Model of an ion on its second red and first blue sidebands: which of two sectors lies lower

A doublet (σz = ±1, σ₊ = σ₋† = |↑⟩⟨↓|) couples to an untruncated oscillator a. In units of a's quantum,
H = a†a + σz + 0.2(a²σ₊ + a†²σ₋) + 0.4(a†σ₊ + aσ₋).
E₁ is the lowest energy among the states that H connects to |0,↑⟩ (no quanta), and E₂ the same for |1,↓⟩. Enclose E₂ − E₁.

Bounds, which may include a small safety margin, are rounded outwards (lower ones down, upper ones up), and pivots are rounded down. Gaps come from the printed numbers.

First sector. aσ₋ annihilates |0,↑⟩, and a†²σ₋ and a†σ₊ alternately generate |0,↑⟩, |2,↓⟩, |3,↑⟩, |5,↓⟩, |6,↑⟩, …. In this chain d(n) = ⟨n|H|n⟩ and β(n) = ⟨n−1|H|n⟩², counting sites from 0.
|3j,↑⟩: d(2j) = 3j + 1, β(2j) = 0.16(3j).
|3j+2,↓⟩: d(2j+1) = (3j+2) − 1 = 3j + 1, β(2j+1) = 0.04(3j+2)(3j+1).
Thus d = 1, 1, 4, 4, 7, 7, 10, 10, … and β = 0, 0.08, 0.48, 0.8, 0.96, 2.24, 1.44, 4.4, ….

Second sector. a²σ₊ annihilates |1,↓⟩, and a†σ₊ and a†²σ₋ alternately generate |1,↓⟩, |2,↑⟩, |4,↓⟩, |5,↑⟩, |7,↓⟩, ….
|3j+1,↓⟩: d(2j) = (3j+1) − 1 = 3j, β(2j) = 0.04(3j+1)(3j).
|3j+2,↑⟩: d(2j+1) = (3j+2) + 1 = 3j + 3, β(2j+1) = 0.16(3j+2).
Thus d = 0, 3, 3, 6, 6, 9, 9, 12, … and β = 0, 0.32, 0.48, 0.8, 1.68, 1.28, 3.6, 1.76, ….

In the second sector, ψ = (20, −4, 1) has Σψ² = 417 and Σdψ² = 48 + 3 = 51, and the links subtract 2(80√0.32 + 4√0.48) ≥ 96.05, so ⟨H⟩ ≤ (51 − 96.05)/417 ≤ −0.108. For any weight q > 0, a link can lower the energy by at most qψ(n)² + (β/q)ψ(n−1)², by a completed square. So H ≥ diag R, with R(n) = d(n) − q(n) − β(n+1)/q(n+1) and q(0) = 0. In the first sector, q(2j) = 0.8(3j) and q(2j+1) = 0.625(3j+2) give
R(2j) = 3j + 1 − 0.8(3j) − 0.064(3j+1) = 0.408j + 0.936,
R(2j+1) = 3j + 1 − 0.625(3j+2) − 0.2 = 1.125j − 0.45.
Beyond site 3, R(n) ≥ R(4) = 1.752 ≥ x = 0.629, so there the pivots of H − x, eliminated inwards by p(n) = d(n) − x − β(n+1)/p(n+1), are at least q(n). From q(4) = 4.8, rounding down:
p(3): 3.371 − 0.96/4.8 → 3.171
p(2): 3.371 − 0.8/3.171 → 3.118
p(1): 0.371 − 0.48/3.118 → 0.217
p(0): 0.371 − 0.08/0.217 → 0.002
All are positive, so E₁ ≥ 0.629 > −0.108 ≥ E₂.

Conversely, for E₁, ψ = (15, −20, 4, −1) has Σψ² = 642 and Σdψ² = 225 + 400 + 64 + 4 = 693, and the links subtract 2(300√0.08 + 80√0.48 + 4√0.8) ≥ 287.71, so ⟨H⟩ ≤ (693 − 287.71)/642 ≤ 0.632. For E₂, q(2j) = 0.64(3j+1) and q(2j+1) = 0.64(3j+2) give, for n ≥ 1,
R(2j) = 3j − 0.64(3j+1) − 0.25 = 1.08j − 0.89,
R(2j+1) = 3j + 3 − 0.64(3j+2) − 0.0625(3j+3) = 0.8925j + 1.5325.
Beyond site 3, R(n) ≥ R(4) = 1.27 ≥ x = −0.11, and from q(4) = 4.48:
p(3): 6.11 − 1.68/4.48 → 5.735
p(2): 3.11 − 0.8/5.735 → 2.97
p(1): 3.11 − 0.48/2.97 → 2.948
p(0): 0.11 − 0.32/2.948 → 0.001
Hence 0.737 ≤ E₁ − E₂ ≤ 0.632 + 0.11 = 0.742.

With more digits, and the two gaps' sum relative to the splitting of about 0.739:
last site kept | E₁ | E₂ | both gaps/splitting | decided | time
1 | [0.59, 0.72] | [−0.1096, −0.1031] | 0.18 | yes | 7 ms
2 | [0.6297, 0.6370] | [−0.10881, −0.10833] | 0.011 | yes | 20 ms
3 | [0.62989, 0.63035] | [−0.108588, −0.108571] | 6.5e-4 | yes | 7 ms
4 | [0.629980, 0.630008] | [−0.10858385, −0.10858331] | 3.9e-5 | yes | 7 ms
So −0.738592 ≤ E₂ − E₁ ≤ −0.738563 from the last row, against −1 without the coupling. The last row's upper states have ⟨a†a⟩ ≈ 1.32 and ⟨σz⟩ ≈ −0.226, against ⟨a†a⟩ ≈ 1.04 and ⟨σz⟩ ≈ −0.929 (uncertified).

With the couplings scaled by λ:
λ | E₂ − E₁
0.25 | [−0.931, −0.930]
0.5 | [−0.865, −0.864]
0.75 | [−0.801, −0.800]
1 | [−0.739, −0.738]
1.25 | [−0.678, −0.677]
1.5 | [−0.616, −0.615]
2 | [−0.489, −0.488]